Counting the levels of Be³⁺ beside an antiproton under −0.28125 at R = 8

An electron in ℝ³ has H = −½Δ − 4/r_A + 1/r_B in atomic units, with A and B fixed 8 apart. How many states, not counting spin, lie below E = −0.28125?

Intervals for energies are rounded outwards (lower ends down, upper ends up). The percentage comes from the printed numbers.

The united atom, of charge 3, has n < 4 there, or 1 + 4 + 9 = 14 states. Separate atoms, each shifted by the other charge over R, have 1 + 4 + 9 + 16 = 30 on A under −13/32. The classical phase space holds 31.1. None of this is a proof.

With ξ = (r_A+r_B)/8, η = (r_B−r_A)/8 and axial angular momentum ±m, 2r_Ar_B(H + 0.28125) splits into
X = −∂(ξ²−1)∂ + m²/(ξ²−1) + 9(ξ²−1) − 24ξ and Y = −∂(1−η²)∂ + m²/(1−η²) + 9(1−η²) − 40η.
Its positive prefactor keeps the number of negative directions, so each pair of eigenvalues with αᵢ + βⱼ < 0 is one level under −0.28125, whose united-atom name has l = j+m and n = i+l+1. On Laguerre and Legendre series X and Y are diagonal plus squares. Dropping all squares gives αᵢ ≥ 6(2i+m+1) − m²/4 − 36 and βⱼ ≥ l(l+1) − 40. Keeping the squares among the first N and L coefficients raises these floors, and setting the other coefficients to zero gives ceilings. That brackets the number of levels at each m:
N | L | m=0 | m=1 | m=2 | m=3 | m≥4 | states | time
0 | 0 | 0–37 | 0–26 | 0–19 | 0–12 | 0–10 | 0–171 | 1 ms
2 | 3 | 4–27 | 3–17 | 2–10 | 1–4 | 0–1 | 16–91 | 10 ms
3 | 5 | 7–19 | 5–11 | 3–4 | 1 | 0 | 25–51 | 10 ms
4 | 7 | 9–12 | 6 | 3 | 1 | 0 | 29–32 | 10 ms
5 | 9 | 10 | 6 | 3 | 1 | 0 | 30 | 20 ms

Here are the eigenvalues, each certified to a unit in its last place, and the last β with which each α has a negative sum. All of them grow with m, so the first empty m ends the list.
m = 0: α = −22.1, −13.2, −0.3, 15.6, 33.9, …; β = −29.9, −10.4, 6.9, 21.7, 33.4, …. −22.1 pairs up to 21.7 (1sσ to 4fσ); −13.2 pairs up to 6.9 (2sσ to 4dσ); −0.3 pairs up to −10.4 (3sσ, 4pσ); 15.6 pairs up to −29.9 (4sσ).
m = 1: α = −19.1, −7.7, 6.8, 24.0, …; β = −19.4, −0.9, 15.2, 28.9, …. −19.1 pairs up to 15.2 (2pπ to 4fπ); −7.7 pairs up to −0.9 (3pπ, 4dπ); 6.8 pairs up to −19.4 (4pπ).
m = 2: α = −15.7, −2.3, 13.8, …; β = −8.5, 9.0, 24.4, …. −15.7 pairs up to 9.0 (3dδ, 4fδ); −2.3 pairs up to −8.5 (4dδ).
m = 3: α = −12.0, 3.1, …; β = 3.0, 19.8, …. −12.0 pairs up to 3.0 (4fφ).
m = 4: α = −8.1, …; β = 15.2, …. No sum is negative.
That makes exactly 10 + 2×(6 + 3 + 1) = 30 states.

Compared with the united atom, 4pσ, 4fσ, 4fπ, 4sσ, 4pπ, 4fδ, 4fφ, 4dσ, 4dδ and 4dπ have sunk below −0.28125. The last level in is 4fσ, in [−0.2887, −0.2886], and the first out is 5sσ, in [−0.2559, −0.2558]. Phase space was 3.7% too high.

At R = 4, X's last terms become 2.25(ξ²−1) − 12ξ, and Y's 2.25(1−η²) − 20η.
m = 0: α = −14.8, −9.5, −2.6, 6.9, 18.4, …; β = −13.6, −1.3, 9.2, 17.3, …. −14.8 pairs up to 9.2 (1sσ to 3dσ); −9.5 pairs up to 9.2 (2sσ to 4dσ); −2.6 pairs up to −1.3 (3sσ, 4pσ); 6.9 pairs up to −13.6 (4sσ).
m = 1: α = −14.2, −7.2, 1.4, 12.0, …; β = −6.8, 4.8, 14.6, …. −14.2 pairs up to 4.8 (2pπ, 3dπ); −7.2 pairs up to 4.8 (3pπ, 4dπ); 1.4 pairs up to −6.8 (4pπ).
m = 2: α = −13.2, −4.8, 5.2, …; β = 0.7, 11.8, 21.9, …. −13.2 pairs up to 11.8 (3dδ, 4fδ); −4.8 pairs up to 0.7 (4dδ).
m = 3: α = −12.0, −2.3, …; β = 9.0, 20.3, …. −12.0 pairs up to 9.0 (4fφ).
m = 4: α = −10.6, …; β = 18.6, …. No sum is negative.
That makes exactly 9 + 2×(5 + 3 + 1) = 27 states. From R = 8, the list loses 4fπ and 4fσ.

At R = 16, X's last terms become 36(ξ²−1) − 48ξ, and Y's 36(1−η²) − 80η.
m = 0: α = −39.4, −19.2, 5.3, 33.3, 64.3, …; β = −63.3, −31.0, −1.4, 25.2, 48.2, …. −39.4 pairs up to 25.2 (1sσ to 4fσ); −19.2 pairs up to −1.4 (2sσ to 4dσ); 5.3 pairs up to −31.0 (3sσ, 4pσ); 33.3 pairs up to −63.3 (4sσ).
m = 1: α = −30.5, −7.9, 18.5, 48.0, …; β = −46.4, −15.3, 12.8, 37.8, …. −30.5 pairs up to 12.8 (2pπ to 4fπ); −7.9 pairs up to −15.3 (3pπ, 4dπ); 18.5 pairs up to −46.4 (4pπ).
m = 2: α = −21.4, 3.4, 31.5, …; β = −29.1, 0.6, 27.4, …. −21.4 pairs up to 0.6 (3dδ, 4fδ); 3.4 pairs up to −29.1 (4dδ).
m = 3: α = −12.0, 14.7, …; β = −11.5, 17.0, …. −12.0 pairs up to −11.5 (4fφ).
m = 4: α = −2.5, …; β = 6.5, …. No sum is negative.
That makes exactly 10 + 2×(6 + 3 + 1) = 30 states.